Bound states of a network with six attractive vertices and one lead

The wires are AB, CF, DH, DJ, FG, GH, GJ, HK, JK of length 1; BC, CD, CE, FI of length 2. A half-infinite lead starts at J. A continuous ψ has the energy ∫ψ′² + Σαψ(vertex)², with α = −2 at A, B and F; α = −1 at D, G and K; α = 0 at C, E, H, I and J. Count the levels λ = −κ² below the continuum, and bound them.

Bounds on λ and κ are rounded outwards (lower ones down, upper ones up), and for the supersolution κ coth κℓ is rounded down and κ/sinh κℓ up. Percentages and factors come from the printed bounds, and are rounded up.

For given vertex values, named after the vertices, the least energy is approached with ψ linear on the wires and nearly constant on the leads:

−A² − B²/2 + 5C²/2 + 3D²/2 + E²/2 + F²/2 + 2G² + 3H² + I²/2 + 3J² + K² − 2AB − BC − CD − CE − 2CF − 2DH − 2DJ − 2FG − FI − 2GH − 2GJ − 2HK − 2JK
= −(A + B)² + (1/2)(B − C)² + (1/2)(E − C)² + (1/2)(I − F)² + (3/2)(C − D/3 − 2F/3)² − (2/3)(F + D/2 + 3G/2)² + (K − H − J)² + (3/2)(D + G/3 − 2H/3 − 2J/3)² + (10/3)(G − H/5 − J/5)² + (6/5)(H − 3J/2)² − (3/2)J².

With three negative squares, there are exactly three negative levels.

Cutting every wire at its midpoint lowers all levels, and forcing ψ = 0 at a vertex's neighbours raises the lowest. Either way, each attractive vertex is left at the centre of a star, whose κ solves one equation.

vertex | cut star | pinned star
A | κ[tanh(κ/2)] = 2, κ ≤ 2.4 | κ[coth(κ)] = 2, κ ≥ 1.91
B | κ[tanh(κ/2) + tanh(κ)] = 2, κ ≤ 1.362 | κ[coth(κ) + coth(2κ)] = 2, κ ≥ 0.742
D | κ[2 tanh(κ/2) + tanh(κ)] = 1, κ ≤ 0.745 | unbound: Σ1/ℓ = 5/2 ≥ 1
F | κ[2 tanh(κ/2) + tanh(κ)] = 2, κ ≤ 1.107 | unbound: Σ1/ℓ = 5/2 ≥ 2
G | κ[3 tanh(κ/2)] = 1, κ ≤ 0.84 | unbound: Σ1/ℓ = 3 ≥ 1
K | κ[2 tanh(κ/2)] = 1, κ ≤ 1.044 | unbound: Σ1/ℓ = 2 ≥ 1

So −5.76 ≤ λ₁ ≤ −3.64.

For given vertex values, the least energy plus κ²∫ψ² is a quadratic form. Its matrix Q has the diagonal α + κ×(leads) + Σκ coth κℓ and the off-diagonals −κ/sinh κℓ. At κ = 2.07, (κ coth κℓ, κ/sinh κℓ) is (2.136, 0.531) for ℓ = 1; (2.071, 0.066) for ℓ = 2. Rounded down and applied to (20, 5, 1, 1, 1, 1, 1, 1, 1, 1, 1), Q gives

A: 0.136×20 − 0.531×5 = 0.065
B: 2.207×5 − 0.531×20 − 0.066×1 = 0.349
C: 8.349×1 − 0.066×(5 + 1 + 1) − 0.531×1 = 7.356
D: 5.343×1 − 0.066×1 − 0.531×(1 + 1) = 4.215
E: 2.071×1 − 0.066×1 = 2.005
F: 4.343×1 − 0.531×(1 + 1) − 0.066×1 = 3.215
G: 5.408×1 − 0.531×(1 + 1 + 1) = 3.815
H: 6.408×1 − 0.531×(1 + 1 + 1) = 4.815
I: 2.071×1 − 0.066×1 = 2.005
J: 8.478×1 − 0.531×(1 + 1 + 1) = 6.885
K: 3.272×1 − 0.531×(1 + 1) = 2.21

Such a positive vector with no negative row (a supersolution) makes Q positive semidefinite, so λ₁ ≥ −4.2849. In general Q has one negative pivot for each level below −κ². Take the pivots from A to K.

At κ = 2.062 they are 0.130, 0.0030, 6.83, 5.32, 2.06, 4.28, 5.32, 6.28, 2.06, 8.34, 3.18, and at 2.061 the negative one is B's −0.017, so −4.2519 ≤ λ₁ ≤ −4.2477.
At κ = 0.698 they are −0.843, 0.958, 3.38, 2.06, 0.748, 0.833, 1.45, 2.40, 0.475, 2.23, 0.0047, and at 0.697 the negative ones are A's −0.84 and K's −0.012, so −0.4873 ≤ λ₂ ≤ −0.4858.
At κ = 0.263 they are −0.977, 0.568, 2.26, 1.49, 0.437, 0.015, −63.8, 2.84, 0.884, 2.49, 0.00014, and at 0.262 the negative ones are A's −0.98, G's −72 and K's −0.0022, so −0.06917 ≤ λ₃ ≤ −0.06864.

Against those upper bounds, κ² of the deepest cut stars overstates the binding energies by at most 36%, a factor of 3.9 and a factor of 18, and the supersolution, with κ set just above the numerical ground state's, overstates the first by at most 0.88%.

With R the inverse of the zero-energy form's matrix, changing one α by −1/Rᵥᵥ makes that form singular, and a level passes through zero.

vertex | α | Rᵥᵥ | the count becomes
A | −2 | 7/6 | 4 for α < −20/7 ≈ −2.86
B | −2 | 13/6 | 4 for α < −32/13 ≈ −2.46
C | 0 | 1/6 | 4 for α < −6
D | −1 | −1/2 | 2 for α ≥ 1
E | 0 | 13/6 | 4 for α < −6/13 ≈ −0.462
F | −2 | −2 | 2 for α ≥ −3/2
G | −1 | 1/6 | 4 for α < −7
H | 0 | −2/3 | 2 for α ≥ 3/2
I | 0 | 0 | 3 for every α
J | 0 | −2/3 | 2 for α ≥ 3/2
K | −1 | −7/3 | 2 for α ≥ −4/7 ≈ −0.571